Temple's bound for an electron and 5 charges in a centred tetrahedron

Centre 1 (charge 2) is at the origin; centres 2–5 (charge −0.25) are 2 from the origin along (1,1,1), (1,−1,−1), (−1,1,−1) and (−1,−1,1). They are held fixed. An electron in ℝ³, at distances r₁, …, r₅ from them, has H = −½Δ − 2/r₁ + 0.25/r₂ + 0.25/r₃ + 0.25/r₄ + 0.25/r₅ in atomic units. We enclose its ground energy E from a trial function's mean ⟨H⟩ and variance σ².

Bounds are rounded outwards (lower ones down, upper ones up), and gaps come from the printed numbers. Each basis's ⟨H⟩ and Eckart's numerator are rounded up, and ρ and Eckart's denominator down.

The point group Td makes the sites within {2–5} equivalent. The distances, which the sums use unrounded, are
site | to 1 | to 2 | to 3 | to 4 | to 5 | others' charge/distance, summed | ⟨H⟩ in its 1s orbital
1 | 0 | 2 | 2 | 2 | 2 | −0.500 | −1.50
2 | 2 | 0 | 3.27 | 3.27 | 3.27 | 0.770 | –

The ground state has no node, so the group leaves it unchanged, and all trial functions below are invariant too. If ρ is at most the next level of that symmetry, then ⟨(H−E)(H−ρ)⟩ ≥ 0, so E ≥ ⟨H⟩ − σ²/(ρ − ⟨H⟩) once ⟨H⟩ < ρ. Birman–Schwinger with N Sturmian shells on each of the 5 sites and a bounded tail certifies these floors under the first three such levels:
N | lowest | second | third | time
2 | −1.89 | −0.246 | −0.223 | 30 ms
4 | −1.64 | −0.213 | −0.0844 | 40 ms
6 | −1.57 | −0.201 | −0.0788 | 40 ms
8 | −1.54 | −0.195 | −0.0766 | 40 ms
12 | −1.52 | −0.189 | −0.0739 | 0.2 s
19 | −1.506 | −0.1845 | −0.07211 | 2.2 s
So take ρ = −0.185.

As a first trial function u, add up
2e^(−0.3r₁²) + 10e^(−1.5r₁²) + 9e^(−10r₁²).
With T = −½Δ and V = T − H, normalized u has ⟨T⟩ = 1.81, ⟨V⟩ = 3.28, ‖Tu‖² = 12.53, 2⟨Tu,Vu⟩ = 30.65 and ⟨V²⟩ = 23.93. So ⟨H⟩ is in [−1.48, −1.47] and σ² = ‖Hu‖² − ⟨H⟩² ≈ 12.53 − 30.65 + 23.93 − 2.17, from unrounded integrals, is at most 3.65, which gives E ≥ −1.48 − 3.65/1.285 ≥ −4.33.

Now give each site Gaussians with exponents 0.08×2.5ʲ, j = 0–31 for s, 1–10 for p, 1–6 for d and 2–4 for f, and keep their combinations of that symmetry; the interval integrals take 6.9 s. Temple uses the Ritz vector, and Lehmann's bound is Temple's maximized over the basis, which grows in j or in angular momentum, whichever gives the smaller σ². The split is the percentage of σ² within 0.06 of a site, from 0.06 to 0.6, and beyond 0.6 (uncertified).
basis | size | ⟨H⟩ | σ² ≤ | split | Temple | Lehmann | its gap/(−E)
s, j≤3 | 8 | −1.290 | 3.84 | 36/55/9 | −4.77 | −1.68 | 26%
s, j≤6 | 14 | −1.494 | 3.10 | 86/14/<1 | −3.87 | −1.67 | 12%
s, j≤10 | 22 | −1.501 | 0.634 | 99/1/<1 | −1.99 | −1.63 | 8.6%
s, j≤15 | 32 | −1.5010 | 0.0669 | 99/<1/1 | −1.552 | −1.540 | 2.6%
s, j≤20 | 42 | −1.50108 | 0.00716 | 94/2/4 | −1.5066 | −1.5063 | 0.35%
s, j≤25 | 52 | −1.501081 | 0.00110 | 64/11/25 | −1.50192 | −1.50188 | 0.053%
s, j≤31 | 64 | −1.501081 | 0.000456 | 13/26/61 | −1.50143 | −1.50140 | 0.021%
sp, j≤31 | 74 | −1.501120 | 0.000174 | 29/12/59 | −1.50126 | −1.50125 | 0.0087%
spd, j≤31 | 80 | −1.5011272 | 0.000120 | 41/13/46 | −1.501219 | −1.501209 | 0.0054%
spdf, j≤31 | 89 | −1.5011297 | 8.94×10⁻⁵ | 54/14/32 | −1.501198 | −1.501190 | 0.0040%
In the last row Temple's bound is 8.94×10⁻⁵/1.32 ≈ 6.8×10⁻⁵ under ⟨H⟩, and beats the Sturmian floor −1.506.

Raising the top exponent from 763 to 74506 divides σ² by 9.5 and lifts Temple's bound by 0.44, while the unrounded ⟨H⟩ moves by 3×10⁻⁵. A missing cusp costs variance in proportion to (charge × ψ)² at the site. The best ψ has |ψ| = 1.6 at {1} and |ψ| = 0.025 at {2–5}, which, counting every site, predicts shares of 100% and <1%; within 0.06 of the sites, the row s, j≤15 has 100% and <1%. In the row s, j≤3, Lehmann's vector cuts Temple's error, measured from −1.5011297, 18-fold although only 8% of it is the wanted state; 91% is the last row's second Ritz state, at −0.177.

Leaving out some of the 89 functions moves the two unrounded bounds as follows:
left out | ⟨H⟩ rises by | Lehmann falls by
j>10 | 3.1×10⁻⁵ | 0.11
exponents up to 0.2 | 5.9×10⁻⁵ | 5.6×10⁻⁵
p | 8.6×10⁻⁶ | 5.9×10⁻⁵
d | 9.7×10⁻⁷ | 7.2×10⁻⁶
f | 2.5×10⁻⁶ | 2.0×10⁻⁵
those on {1} | 0.42 | 0.22
those on {2–5} | 6.4×10⁻⁵ | 0.00044

With ρ = −0.246 from N = 2, Temple's last gap would be 7.1×10⁻⁵ in place of 6.8×10⁻⁵. Lehmann's method with two levels under ρ = −0.0722 gives E ≥ −1.501185. Its floor for the second level of this symmetry is no better than the Sturmian one, which, with the second Ritz value, puts that level in [−0.1845, −0.1773], which is [1.3166, 1.3239] above E. By Eckart's inequality, at most (⟨H⟩ − E)/(ρ − E) ≤ 5.6×10⁻⁵/1.31 ≤ 4.3×10⁻⁵ of the last Ritz vector's squared norm lies outside the true state. Altogether −1.501185 ≤ E ≤ −1.5011297.